The hyperfine ground state of an organic triplet with 8 nuclei

A spin 1, S₁, has H = Σ A S₁·I (model values, MHz) with 1 × ¹H (I = 1/2, A = 40), 2 × ¹H (I = 1/2, A = 2), 4 × ¹H (I = 1/2, A = −3) and 1 × ¹H (I = 1/2, A = −4). Bound the lowest energy E₀.

Bounds are rounded outwards (lower ones down, upper ones up), term by term in the sums for δ. Errors come from the printed bounds.

E₀ is at least the sum of the minima of H's parts, and for spins a ≤ b a dot product lies between −a(b+1) and ab. Nucleus by nucleus, E₀ ≥ −40×(1/2)×(1 + 1) − 2×2×(1/2)×(1 + 1) − 4×3×1×(1/2) − 4×1×(1/2) = −52.

Call the groups' total spins S₂ to S₅. A star of bonds has no sign problem, so by Perron–Frobenius the ground state has each at its largest size, K = 1/2 for S₂, 2×1/2 = 1 for S₃, 4×1/2 = 2 for S₄ and 1/2 for S₅. Lieb–Mattis gives its total spin, S = |1/2 + 1 − 2 − 1/2 − 1| = 2. The collinear state gives E₀ ≤ −1×(40×1/2 + 2×1 + 3×2 + 4×1/2) = −30, and group by group E₀ ≥ −40×(1/2)×(1 + 1) − 2×1×(1 + 1) − 3×1×2 − 4×1×(1/2) = −52.

Slice the couplings into nested layers, each with one coupling to a sum of spins S(…):
  38 S₁·S₂ ≥ −38×(1/2)×(1 + 1) = −38
  2 S₁·S(2,3) ≥ −2×1×(3/2 + 1) = −5
  −3 S₁·S₄ ≥ −3×1×2 = −6
  −4 S₁·S₅ ≥ −4×1×(1/2) = −2
So E₀ ≥ −51.

The negative couplings give at least −8, and the positive ones can be treated another way. Split S₁ into 2 spins 1/2, and minimize each alone. For spin 1/2 and A > 0 the ground state has every group up and the central spin down, mixed with single flip-flops. Its energy is −ΣAK/2 − δ, where the secular equation reads δ = Σ A²K/(2ΣAK + 2δ − A). Here 2ΣAK = 44 and A²K = 40²×1/2 = 800, 2²×1 = 4. The right side falls with δ, so upper and lower bounds alternate, starting from half the largest A:
  δ ≤ 20 gives δ ≥ 800/44 + 4/82 ≥ 18.18 + 0.04 = 18.22
  δ ≥ 18.22 gives δ ≤ 800/40.44 + 4/78.44 ≤ 19.79 + 0.06 = 19.85
  δ ≤ 19.85 gives δ ≥ 800/43.7 + 4/81.7 ≥ 18.306 + 0.048 = 18.354
  δ ≥ 18.354 gives δ ≤ 800/40.708 + 4/78.708 ≤ 19.653 + 0.051 = 19.704
So E₀ ≥ −8 − 2×(44/4 + 19.704) = −69.408. That does not improve on the layers.

From above, couple spins of sizes a and b to c (a ⊗ b → c), step by step. In a coupled state Sᵢ acts as gᵢS(X) (projection theorem), with g = 1 at first. Joining X to Y adds the energy G times the product S(X)·S(Y), where G = Σ A gᵢgⱼ over the bonds between them:
  Align S(4,5) to 5/2: g = 1/5 for spin 1/2 and 4/5 for spin 2.
  S₁ with S₂, 1 ⊗ 1/2 → 1/2: product (0.75 − 2 − 0.75)/2 = −1, G = 40, energy −40; g scales by (2 − 1)/0.75 = 4/3 and −1/3.
  S(1,2) with S(4,5), 1/2 ⊗ 5/2 → 3: product (12 − 0.75 − 8.75)/2 = 1.25, G = −3×(4/5)×(4/3) − 4×(1/5)×(4/3) = −64/15, energy −16/3; g scales by (0.75 + 1.25)/12 = 1/6 and 5/6.
  S(1,2,4,5) with S₃, 3 ⊗ 1 → 2: product (6 − 12 − 2)/2 = −4, G = 2×(2/9) = 4/9, energy −16/9.
So E₀ ≤ −40 − 16/3 − 16/9 = −424/9, with S = 2.

Diagonalizing 23 states certifies −47.790 ≤ E₀ ≤ −47.789 MHz. Measured from the upper end, and relative to the 17.789 that it gains below the collinear state, the errors are 24% for nuclei, 24% for groups, 18% for layers, 122% for δ and 3.8% for the coupled state. At total Sᶻ = 2, ⟨Sᶻ⟩ ≈ 0.579 for S₁, −0.185 for S₂, −0.655 for S₃, 1.817 for S₄ and 0.444 for S₅.